The magnetization curve of the spin-1 XX J₁–J₂ chain with single-ion anisotropy

Each site n ∈ ℤ has a spin Sₙ of length 1 (ħ = 1), and

H = H₀ − h Sᶻ_total, with H₀ = Σₙ [SˣₙSˣₙ₊₁ + SʸₙSʸₙ₊₁ + 2 [SˣₙSˣₙ₊₂ + SʸₙSʸₙ₊₂ + (Sᶻₙ)²]].

Bound M, the ground state's Sᶻ per site, for h ≥ 0.

Bounds on energies, M and h are rounded outwards (lower ones down, upper ones up). Widths come from the printed bounds.

Let e(h) be the ground-state energy per site. At h = 4.5, the translates of

K = 0.5 (Sˣ₁Sˣ₂ + Sʸ₁Sʸ₂) + 0.5 (Sˣ₂Sˣ₃ + Sʸ₂Sʸ₃) + 2 (Sˣ₁Sˣ₃ + Sʸ₁Sʸ₃) + (Sᶻ₁)² + (Sᶻ₃)² − 2.25 Sᶻ₁ − 2.25 Sᶻ₃

add up to H. The lowest sectors of K begin at −3.298 for total Sᶻ = 0 (7 states), −3.297 for 1 (6), −3.25 for 2 (3) and −2.5 for 3 (1). The lowest is a root of 16λ³ − 137λ + 122. So e(4.5) ≥ −3.298.

Below, L ≤ e comes in the same way from clusters of up to seven spins, with optimized weights. These are separate certificates, which are not printed, and L(4.5) = −2.918 improves on the bound from K. A matrix-product state with ⟨H₀⟩ ≤ ε and magnetization m (both rounded safely) gives e ≤ U = ε − hm, rounded up. Reversing all spins shows that M ≥ 0 for h > 0. A ground state at h is a trial state at h′, so (h′ − h)M ≤ U(h) − L(h′), and the best h′ on each side gives the last column. A cluster certificate proves M = 1 for h > 6.126.

h | ε | m | U | L | proved M
0 | −1.4324 | 0 | −1.4324 | −1.565 | within ±0.17
0.5 | −1.4134 | 0.0602 | −1.4435 | −1.57 | 0 to 0.26
1 | −1.359 | 0.1329 | −1.4919 | −1.602 | 0 to 0.32
1.5 | −1.2685 | 0.2052 | −1.5763 | −1.702 | 0.007 to 0.39
2 | −1.1422 | 0.2774 | −1.697 | −1.826 | 0.09 to 0.46
2.5 | −0.98 | 0.3495 | −1.8537 | −1.96 | 0.16 to 0.53
3 | −0.7817 | 0.4216 | −2.0465 | −2.151 | 0.22 to 0.59
3.5 | −0.5466 | 0.4939 | −2.2752 | −2.395 | 0.31 to 0.65
4 | −0.2721 | 0.5671 | −2.5405 | −2.644 | 0.38 to 0.73
4.5 | 0.0473 | 0.6423 | −2.843 | −2.918 | 0.46 to 0.79
5 | 0.4257 | 0.7219 | −3.1838 | −3.261 | 0.53 to 0.84
5.5 | 0.904 | 0.8128 | −3.5664 | −3.634 | 0.64 to 0.91
6 | 1.6945 | 0.9497 | −4.0037 | −4.018 | 0.74 to 0.993
6.5 | 2 | 1 | −4.5 | −4.5 | 1

The trial magnetization rises at every step of this grid until it saturates.

At h = 3, the rows 1.5 and 4.5 give (−1.702 + 2.0465)/1.5 ≤ M ≤ (−2.0465 + 2.918)/1.5. That interval depends on the cluster as follows. The row S₁S₂S₃ beats the −3.298 of K on the same cluster, because K has simple weights in place of the optimal ones.

cluster | L(1.5) | L(4.5) | M(3) | width, as a part of saturation | time
S₁S₂S₃ | −2.03 | −3.274 | 0.01 to 0.82 | 81% | 0.09 s
S₁…S₄ | −2.025 | −3.27 | 0.01 to 0.82 | 81% | 0.1 s
S₁…S₅ | −1.758 | −3.013 | 0.19 to 0.65 | 46% | 0.4 s
S₁…S₆ | −1.753 | −3.011 | 0.19 to 0.65 | 46% | 1 s
up to 7 spins | −1.702 | −2.918 | 0.22 to 0.59 | 37% | 3 s

The rounded table can't prove an exactly flat plateau, but it limits how wide one can be. A state of magnetization M has ⟨H₀⟩ ≥ L + hM for every row of the first table. To be a ground state it must lie at or below every trial energy, which is possible only between the fields listed here for chosen values of M.

M | ⟨H₀⟩ ≥ | lowest h | highest h
0 | −1.565 | 0 | (−1.2685 + 1.565)/0.2052 ≤ 1.45
1/2 | −0.644 | (−0.644 + 1.1422)/(0.5 − 0.2774) ≥ 2.23 | (0.4257 + 0.644)/(0.7219 − 0.5) ≤ 4.83